A ring of 14 squares around 1/10 of a flux quantum

A B C D ·
E ○ ○ F ·
G ○ ○ H I
J K L M N

A flux f = 1/10 threads the hole ○, and the lettered unit squares are field-free, with Neumann walls. Bound the lowest eigenvalue λ₁ of the continuum magnetic Laplacian.

Bounds, including those on the difference between two levels, are rounded outwards (lower ones down, upper ones up). Gaps and that difference come from the printed bounds.

For an upper bound, let ψ have constant modulus, and let its phase change only across the strips from the hole to the outside: B, C, E, F, G, K and L of length 1; HI of length 2. They add like resistors, to Σ1/length = 15/2, so λ₁ ≤ (π/5)²/(14×15/2) ≤ 0.00376.

From below, split ψ into its means on the squares and a remainder, which costs at least π². That gives 1/λ₁ ≤ 1/a + 1/π², where a is the lowest level of the squares' graph Laplacian, with the phase π/5 on JK. Less 0.00239, that matrix has these Gaussian pivots:

square | neighbours | diagonal | pivot
A | B E | 1.99761 | 1.998
B | A C | 1.99761 | 1.497
C | B D | 1.99761 | 1.330
D | C F | 1.99761 | 1.246
E | A G | 1.99761 | 1.195
F | D H | 1.99761 | 1.161
G | E J | 1.99761 | 1.136
H | F I M | 2.99761 | 2.117
I | H N | 1.99761 | 1.525
J | G K | 1.99761 | 1.107
K | J L | 1.99761 | 1.094
L | K M | 1.99761 | 1.084
M | H L N | 2.99761 | 1.344
N | I M | 1.99761 | 9.6×10⁻⁵

All 14 are positive, so a > 0.00239 and λ₁ ≥ 0.00238. On Crouzeix–Raviart triangles of diameter h:

h | edges | Liu's bound | linear Ritz | gap/Ritz | time
1 | 97 | 0.00260 | 0.00312 | 17% | 20 ms
1/2 | 362 | 0.00273 | 0.00294 | 7.1% | 30 ms
1/4 | 1396 | 0.002785 | 0.002865 | 2.8% | 60 ms
1/8 | 5480 | 0.002807 | 0.002840 | 1.2% | 0.2 s

Given Liu's bound on a higher level, Lehmann–Goerisch with quartic elements encloses two.

f | graph bound | given | λ₁ | λ₂ | strips' bound
1/12 | 0.00165 | λ₃ ≥ 0.344 | 0.001961 to 0.001962 | 0.2188 to 0.2189 | π²/3780 ≤ 0.00262
1/10 | 0.00238 | λ₃ ≥ 0.351 | 0.002823 to 0.002824 | 0.2133 to 0.2135 | π²/2625 ≤ 0.00376
1/6 | 0.00663 | λ₃ ≥ 0.381 | 0.007824 to 0.007825 | 0.1887 to 0.1888 | π²/945 ≤ 0.0105
1/4 | 0.0147 | λ₃ ≥ 0.422 | 0.01751 to 0.01752 | 0.1566 to 0.1567 | π²/420 ≤ 0.0235
1/3 | 0.0260 | λ₃ ≥ 0.463 | 0.03082 to 0.03083 | 0.1263 to 0.1264 | 4π²/945 ≤ 0.0418
5/12 | 0.0396 | λ₃ ≥ 0.497 | 0.04696 to 0.04697 | 0.09971 to 0.09972 | 5π²/756 ≤ 0.0653
1/2 | 0.0498 | λ₃ ≥ 0.51 | 0.05892 to 0.05893 | 0.08422 to 0.08424 | π²/105 ≤ 0.0940

At f = 1/2 they avoid crossing by 0.0252 to 0.0254, and the lower quartic state has these probabilities, in percent and uncertified:

 0.4  1.8  4.8  7.9    ·
 0.1    ○    ○ 10.4    ·
 1.4    ○    ○ 12.6 13.9
 3.6  6.3  9.9 12.8 14.1